Two-sided bounds for a Dirac particle in a half-screened charge

In the continuum in three dimensions (ħ = c = 1, unit mass), the radial Dirac equations are G′ + κG/r = (1 + E − V)F and F′ − κF/r = (1 − E + V)G, with V = −0.3(1 + e^(−r))/r. The less singular solution is taken at r = 0. Bound the lowest level above −1 for κ = −1 (1s1/2), κ = −2 (2p3/2) and κ = 1 (2p1/2). Errors are relative to the binding energy 1 − E.

Bounds are rounded outwards (lower ones down, upper ones up). Errors come from the printed numbers.

Eliminating F shows that Q = ∫[(G′ + κG/r)²/(1 + E − V) + (1 − E + V)G²] dr vanishes on an eigenfunction. Its denominator is positive for E > −1, as V ≤ 0. Completing the square with any guess y(r) for −F/G gives Q ≥ ∫(1 + y²)(L − E)G² dr, where L = V + (1 − y² + y′ − 2κy/r)/(1 + y²). So E ≥ inf L. Since Q falls as E rises, any G with Q < 0 at a trial energy under 1 puts a level below it (Talman's minimax). Averages are taken in G². From a simple start, and with coefficients from convex optimization, each step adds the term that does best and can be rounded and proved close to its optimum in interval arithmetic, with near ties going to the shorter formula. A few of the others, picked by rank, are compared with it, using unrounded and uncertified optima. The tables give L at a few radii, the lower bound's error, and the time to round and prove it. Errors are measured from the middle of a validated node count's interval.

Take κ = −1 (1s1/2). As V ≥ −0.6/r, E ≥ √(1 − 0.6²) ≥ 0.800 (175%).
1. With y = 0.34, L = V + (0.8844 + 0.68/r)/1.1156 ≥ 0.792, tightest at r = ∞.
2. Adding r/(2 + r) removes 99% of the error. That gain would be 98% as large with e^(−0.5r) and 59% with r/√(0.25 + r²). With y = 0.338 − 0.1757r/(2 + r), y′ + 2y/r = 0.676/r − 0.3514(3 + r)/(2 + r)² and L ≥ 0.9261, tightest at r ≈ 0.55 and 3.0.
3. Adding r/√(4 + r²) removes 65% of the error. That gain would be 66% as large with e^(−0.1r) and 18% with e^(−0.5r). With y = 0.335 − 0.12r/(2 + r) − 0.0347r/√(4 + r²), y′ + 2y/r = 0.67/r − 0.24(3 + r)/(2 + r)² − 0.0694(6 + r²)/(4 + r²)^(3/2) and L ≥ 0.92689, tightest at r ≈ 0.84 and 4.2.
4. Adding r/(25 + r²) removes 73% of the error. That gain would be 74% as large with e^(−0.5r) and 27% with e^(−0.2r). With y = 1/3 − 0.106r/(2 + r) − 0.035r/√(4 + r²) − 0.0747r/(25 + r²), y′ + 2y/r = 2/(3r) − 0.212(3 + r)/(2 + r)² − 0.07(6 + r²)/(4 + r²)^(3/2) − 0.0747(75 + r²)/(25 + r²)² and L ≥ 0.9272, tightest at r ≈ 1.3 and 3.8.
A node count gives 0.9273132 < E < 0.9273133.
step | L(0.4) | L(1.2) | L(2.8) | L(5.2) | L(10) | error | time
1 | 1.064 | 0.975 | 0.897 | 0.852 | 0.824 | 186% | 20 ms
2 | 0.9268 | 0.9271 | 0.9262 | 0.9279 | 0.9338 | 1.7% | 90 ms
3 | 0.92808 | 0.92708 | 0.92723 | 0.92704 | 0.92926 | 0.58% | 0.2 s
4 | 0.92810 | 0.92721 | 0.92725 | 0.92729 | 0.92766 | 0.16% | 0.3 s
G = r e^(−0.49r) has ⟨V⟩ = −298949/1633500 ≈ −0.183011 and ⟨0.49²/(1.9315 − V)⟩ ≈ 0.114473, whose sum is below −0.0685, so E ≤ 0.9315 (5.8%). G = r^0.76 e^(−0.396r) has ⟨V⟩ ≈ −0.20150048 and ⟨(0.24/r + 0.396)²/(1.927392 − V)⟩ ≈ 0.12889223, whose sum is below −0.072608, so E ≤ 0.927392 (0.11%). The Schrödinger equation gives about 0.93511, rest mass included, which these bounds exclude even without the node count.

Take κ = −2 (2p3/2). As V ≥ −0.6/r, E ≥ √(1 − (0.6/2)²) ≥ 0.9539 (305%).
1. With y = 1.12 − 1.04418r/√(0.25 + r²), y′ + 4y/r = 4.48/r − 2.08836(5 + 16r²)/(1 + 4r²)^(3/2) and L ≥ 0.988568, tightest at r ≈ 13 and ∞.
2. Adding e^(−2r) removes 41% of the error. That gain would be 87% as large with r/(400 + r²). With y = 0.98 − 0.90424r/√(0.25 + r²) − 0.27e^(−2r), y′ + 4y/r = 3.92/r − 1.80848(5 + 16r²)/(1 + 4r²)^(3/2) + 0.54(r − 2)e^(−2r)/r and L ≥ 0.988586, tightest at r ≈ 13 and ∞.
3. Adding r/(400 + r²) removes 68% of the error. That gain would be 111% as large with e^(−0.2r) (which couldn't be rounded and proved close to its optimum). With y = 1.04 − 0.9653r/√(0.25 + r²) − 0.336e^(−2r) + 0.0375r/(400 + r²), y′ + 4y/r = 4.16/r − 1.9306(5 + 16r²)/(1 + 4r²)^(3/2) + 0.672(r − 2)e^(−2r)/r + 0.0375(2000 + 3r²)/(400 + r²)² and L ≥ 0.9886033, tightest at r ≈ 9.5 and 19.
A node count gives 0.988611577 < E < 0.988611578.
step | L(4) | L(9) | L(15) | L(24) | L(40) | error | time
1 | 0.988992 | 0.988597 | 0.988572 | 0.988583 | 0.988587 | 0.38% | 0.2 s
2 | 0.988900 | 0.988608 | 0.988588 | 0.988598 | 0.988601 | 0.22% | 0.3 s
3 | 0.9886314 | 0.9886039 | 0.9886051 | 0.9886070 | 0.9886513 | 0.073% | 0.4 s
G = r² e^(−0.15r) has ⟨V⟩ = −128889/5712200 ≈ −0.02256381 and ⟨0.15²/(1.988625 − V)⟩ ≈ 0.01118791, whose sum is below −0.011375, so E ≤ 0.988625 (0.12%). G = r^1.91 e^(−0.147r) has ⟨V⟩ ≈ −0.0231693399 and ⟨(0.09/r + 0.147)²/(1.9886125 − V)⟩ ≈ 0.0117817696, whose sum is below −0.0113875, so E ≤ 0.9886125 (0.0081%).

Take κ = 1 (2p1/2).
1. With y = 0.0774 − 1.51/(0.5 + r), y′ − 2y/r = −0.1548/r + 6.04(1 + 3r)/(r(1 + 2r)²) and L ≥ 0.98807, tightest at r ≈ 9.3 and ∞.
2. Adding r/(100 + r²) removes 88% of the error. That gain would be 98% as large with r/√(25 + r²). With y = 0.0768 − 1.537/(0.5 + r) + 0.0416r/(100 + r²), y′ − 2y/r = −0.1536/r + 6.148(1 + 3r)/(r(1 + 2r)²) − 0.0416(100 + 3r²)/(100 + r²)² and L ≥ 0.988233, tightest at r ≈ 6.0 and 18.
3. Adding r/(0.25 + r²) removes 63% of the error. That gain would be 60% as large with e^(−0.5r). With y = 0.07688 − 1.44/(0.5 + r) + 0.0323r/(100 + r²) − 0.0903r/(0.25 + r²), y′ − 2y/r = −0.15376/r + 5.76(1 + 3r)/(r(1 + 2r)²) − 0.0323(100 + 3r²)/(100 + r²)² + 0.3612(1 + 12r²)/(1 + 4r²)² and L ≥ 0.9882469, tightest at r ≈ 7.4 and 16.
A node count gives 0.98825498 < E < 0.98825499.
step | L(4) | L(8.5) | L(15) | L(23) | L(40) | error | time
1 | 0.98959 | 0.98808 | 0.98815 | 0.98820 | 0.98820 | 1.6% | 90 ms
2 | 0.988288 | 0.988243 | 0.988235 | 0.988237 | 0.988258 | 0.19% | 0.2 s
3 | 0.9882882 | 0.9882478 | 0.9882472 | 0.9882502 | 0.9882605 | 0.069% | 0.5 s
G = r² e^(−0.16r) has ⟨V⟩ ≈ −0.02408289 and ⟨(3/r − 0.16)²/(1.988321 − V)⟩ ≈ 0.01240368, whose sum is below −0.011679, so E ≤ 0.988321 (0.56%). G = r^1.77 e^(−0.143r) has ⟨V⟩ ≈ −0.02435568 and ⟨(2.77/r − 0.143)²/(1.988274 − V)⟩ ≈ 0.01262877, whose sum is below −0.011726, so E ≤ 0.988274 (0.16%).

Without the node counts, the best bounds above put E(−2) − E(−1) between 0.06121 and 0.06142, and E(1) − E(−2) between −0.000366 and −0.000329, which fixes the sign of this spin–orbit splitting.